A moment hierarchy for spins 1/2 on a ring of 7 diamonds

All 21 sites have spin s = 1/2. H = Σ J Sᵢ·Sⱼ over 35 bonds:
J = 1 on 1–2, 1–3, 1–20, 1–21, 2–4, 3–4, 4–5, 4–6, 5–7, 6–7, 7–8, 7–9, 8–10, 9–10, 10–11, 10–12, 11–13, 12–13, 13–14, 13–15, 14–16, 15–16, 16–17, 16–18, 17–19, 18–19, 19–20, 19–21
J = −1 on 2–3, 5–6, 8–9, 11–12, 14–15, 17–18, 20–21
It has 2,097,152 states and 1792 site symmetries. Enclose its ground-state energy E₀.

Bounds are rounded outwards (lower ones down, upper ones up). Gaps and percentages come from the printed bounds.

Luttinger–Tisza. As a matrix, J + diag(μ) ⪰ 0 for μ = 4 on {1,4,7,10,13,16,19} and 3 on {2,3,5,6,8,9,11,12,14,15,17,18,20,21}. Then H + ½Σ μSᵢ² is a sum of squares, and E₀ ≥ −½Σ μ s(s+1) = −½(7×4×0.75 + 14×3×0.75) ≥ −26.250. With s² instead, unentangled states have ⟨H⟩ ≥ −8.750.

Or split H into solvable pieces and their symmetry images, and add up the minima. S(A) sums the spins on the sites A:
  S₁·S(2,3,20,21) ≥ −(1/2)×(2 + 1) = −1.5 [7 images]
  −S₂·S₃ ≥ −(1/2)×(1/2) = −0.25; likewise S₅·S₆, S₈·S₉, S₁₁·S₁₂, S₁₄·S₁₅, S₁₇·S₁₈ and S₂₀·S₂₁
So E₀ ≥ −7×1.5 − 7×0.25 = −12.25. Luttinger–Tisza's optimum would make S₁·S(2,3,20,21) ≈ −3.0, below its minimum.

Matrix-product states of spin 7/2 keeping 10, 30 and 100 multiplets (1 s) certify E₀ ≤ −11.926, −11.928 and −11.928. From below, minimize ⟨H⟩ over moments that obey ⟨O†O⟩ ≥ 0 for O in a growing span of operators, and two commutator conditions that any ground state meets. Quadratics are Sᵢ·Sⱼ, Sᵢ×Sⱼ and the symmetric traceless tensors SᵢᵃSⱼᵇ. Gaps are relative to the best trial energy, −11.928:
  the identity and the 21 spins, which is Luttinger–Tisza with the best μ (11 moments, <0.1 s): E₀ ≥ −26.250, gap 120%
  + quadratics on the 35 bonds (55 moments, <0.1 s): E₀ ≥ −12.322, gap 3.3%
  + quadratics on 70 pairs within distance 2 (122 moments, 0.3 s): E₀ ≥ −12.096, gap 1.4%
  + quadratics on all 210 pairs (341 moments, 0.6 s): E₀ ≥ −12.010, gap 0.69%
  + ⟨[H, Sᵢ·Sⱼ×Sₖ]⟩ = 0 (341 moments, 0.3 s): E₀ ≥ −12.002, gap 0.62%
  + ⟨[O†, [H, O]]⟩ ≥ 0 (341 moments, 1 s): E₀ ≥ −11.970, gap 0.35%
  + Sᵢ(Sⱼ·Sₖ) and Sᵢ·Sⱼ×Sₖ on connected sites (518 moments, 1 s): E₀ ≥ −11.943, gap 0.13%
So −0.5688 ≤ E₀/21 ≤ −0.5680. Entanglement gains at least −8.75 + 11.928 = 3.178, and the enclosure's width, 0.015, is 0.47% of that.

The quadratics gain 14.24 in reaching −12.010. That bound falls to −12.047 (under 1% of the gain lost) without Sᵢ·Sⱼ, falls to −12.040 (under 1% of the gain lost) without Sᵢ×Sⱼ and falls to −12.014 (under 1% of the gain lost) without the tensors.

Uncertified mean ⟨Sᵢ·Sⱼ⟩ in the last relaxation (trial state in brackets), for 182 of the 210 pairs:
  distance 1: −0.364 (−0.363) on 28 pairs like 1–2, 0.250 (0.250) on 7 pairs like 2–3
  distance 2: 0.183 (0.183) on 7 pairs like 1–4, 0.215 (0.214) on 28 pairs like 2–5
  distance 3: −0.157 (−0.158) on 28 pairs like 1–5
  distance 4: 0.111 (0.111) on 7 pairs like 1–7, 0.173 (0.173) on 28 pairs like 2–8
  distance 5: −0.128 (−0.128) on 28 pairs like 1–8
  distance 6: 0.095 (0.095) on 7 pairs like 1–10
  distance 7: −0.122 (−0.123) on 14 pairs like 1–11
The pieces' gap of 2.7% arises as the trial state's unrounded correlations give S₁·S(2,3,20,21) ≈ −1.45 against −1.5. Any other piece is within 0.01 of its minimum.

With ⟨H⟩ at most the trial energy, quadratics and commutators certify that in any ground state ⟨Sᵢ·Sⱼ⟩, averaged over the 7 pairs like 2–3, is in [0.245, 0.25], out of [−0.75, 0.25]. Likewise 13.3 ≤ S(S+1) ≤ 16.4, so the total spin is 7/2. As no loop is frustrated, Lieb–Mattis agrees.